A ground-state bootstrap for a spin-½ chain with XYY, YYX, ZXZ and Z terms

Each site n ∈ ℤ has a spin ½, with Pauli matrices Xₙ, Yₙ, Zₙ, and

H = Σₙ [−XₙYₙ₊₁Yₙ₊₂ − YₙYₙ₊₁Xₙ₊₂ − ZₙXₙ₊₁Zₙ₊₂ − Zₙ].

Without a trial state, bound ⟨XₙYₙ₊₁Yₙ₊₂⟩ and the energy per site, e, in every translation-invariant ground state.

Bounds are rounded outwards (lower ones down, upper ones up). Widths and percentages come from the printed bounds.

A ground state is stationary and no local operator A can lower its energy, so ⟨[H, A]⟩ = 0 and ⟨A†[H, A]⟩ ≥ 0. Here

[H, Xₙ] = 2i(−Yₙ + Xₙ₋₂Yₙ₋₁Zₙ − Zₙ₋₂Xₙ₋₁Yₙ + Xₙ₋₁ZₙYₙ₊₁ + Yₙ₋₁ZₙXₙ₊₁ − YₙXₙ₊₁Zₙ₊₂ + ZₙYₙ₊₁Xₙ₊₂),
[H, Yₙ] = 2i(Xₙ − Yₙ₋₂Yₙ₋₁Zₙ + Zₙ₋₂Xₙ₋₁Xₙ − Zₙ₋₁ZₙZₙ₊₁ + XₙXₙ₊₁Zₙ₊₂ − ZₙYₙ₊₁Yₙ₊₂),
[H, Zₙ] = 2i(−Xₙ₋₂Yₙ₋₁Xₙ + Yₙ₋₂Yₙ₋₁Yₙ − Xₙ₋₁XₙYₙ₊₁ − Yₙ₋₁XₙXₙ₊₁ + Zₙ₋₁YₙZₙ₊₁ − XₙYₙ₊₁Xₙ₊₂ + YₙYₙ₊₁Yₙ₊₂).

A semidefinite program over locally translation-invariant density matrices on four spins gives only ⟨XₙYₙ₊₁Yₙ₊₂⟩ ≥ −0.708. Each line adds one equation, or the real part of one inequality, rescaled and with its strings translated to the origin. It was picked for its gain and brevity, from up to 12 violated ones tried at that step. Its value at the previous optimum and the program's new bound follow. Any last steps that gained almost nothing are left out.
- A = 3X₁Z₂ + iY₁Z₂: ⟨10Z₁ − 6Z₁X₂ + 29X₁Y₂Y₃ + 13Y₁Y₂X₃ + 11Z₁X₂Z₃ − 6Z₁X₂Y₃Y₄ − 6Z₁Y₂Y₃X₄⟩ ≥ 6 (was −20.51), and now ⟨XₙYₙ₊₁Yₙ₊₂⟩ ≥ −0.382.
- A = Z₁X₂ + 2iZ₁Y₂: ⟨5Z₁ − 4X₁Z₂ + 17X₁Y₂Y₃ + 11Y₁Y₂X₃ + 9Z₁X₂Z₃ − 4X₁Y₂Y₃Z₄ − 4Y₁Y₂X₃Z₄⟩ ≥ 4 (was 2.48), and now ⟨XₙYₙ₊₁Yₙ₊₂⟩ ≥ −0.377.

Starting afresh from e ≤ 1.874:
- A = X₁X₂ + 2iY₁X₂: ⟨5Z₁ − 2X₁Z₂ − 2Z₁X₂ − 2Z₁Z₂ + 3X₁Y₂Y₃ + 7Y₁Y₂X₃ + 8Z₁X₂Z₃ − 2Z₁Y₂Y₃X₄ − 2Z₁Z₂X₃Z₄⟩ ≥ 2 (was −14.09), and now e ≤ 0.516.
- A = Z₁X₂ + 3iZ₁Y₂: ⟨10Z₁ − 6X₁Z₂ + 37X₁Y₂Y₃ + 21Y₁Y₂X₃ + 19Z₁X₂Z₃ − 6X₁Y₂Y₃Z₄ − 6Y₁Y₂X₃Z₄⟩ ≥ 6 (was −17.17), and now e ≤ 0.307.
- A = X₁ + 2X₂ − iY₁Z₂: ⟨4X₁ − 4Z₁ + 2X₁X₂X₃ − 6X₁Y₂Y₃ + 2X₁Z₂Z₃ − Y₁X₂Y₃ − 7Y₁Y₂X₃ − 6Z₁X₂Z₃ + 4Z₁Z₂X₃ − Z₁X₂Z₄ + 2Y₁Y₃X₄⟩ ≤ 0 (was 4.59), and now e ≤ 0.224.
No short condition was found that clearly improves ⟨XₙYₙ₊₁Yₙ₊₂⟩ ≤ 0.708.

The state may be averaged over complex conjugation and over the Pauli strings that commute with H, which settles many equations. With the remaining ones that fit the window (for single strings A within it), and the inequalities of all A on k adjacent spins, the bounds are as follows. Widths are those of e, relative to the estimate |e| ≈ 1.74293 from the trial state below.

spins | k | equations | ⟨XₙYₙ₊₁Yₙ₊₂⟩ | e | width / |e| | time
3 | 1 | 1 | −0.792 to 1 | −2.388 to 0.324 | 156% | 0.06 s
4 | 2 | 5 | −0.343 to 0.708 | −1.873 to −0.214 | 95% | 0.1 s
5 | 3 | 22 | 0.047 to 0.555 | −1.75094 to −0.783 | 56% | 2 s
6 | 3 | 92 | 0.091 to 0.530 | −1.748 to −0.817 | 53% | 24 s

A matrix-product state of bond dimension 32 has ⟨XₙYₙ₊₁Yₙ₊₂⟩ = 0.3012 and proves e ≤ −1.74293. On five spins:

conditions | ⟨XₙYₙ₊₁Yₙ₊₂⟩
equations only | −0.575 to 0.575
equations, k = 1 | −0.466 to 0.575
equations, k = 2 | −0.255 to 0.572
equations, k = 3 | 0.047 to 0.555
e ≤ −1.74293 only | 0.265 to 0.359
equations, k = 3, e ≤ −1.74293 | 0.292 to 0.335

The interval from commutators, of width 0.508, is 5.4 times wider than the one from the trial energy, of width 0.094. On five spins positivity alone gives e ≥ −1.75126, and commutators raise that to −1.75094, closing about 4% of its gap to −1.74293. Without a trial state, the best bounds are 0.091 ≤ ⟨XₙYₙ₊₁Yₙ₊₂⟩ ≤ 0.530 and −1.748 ≤ e ≤ −0.817. They come from the first table's row for six spins. The programs' certificates are not printed.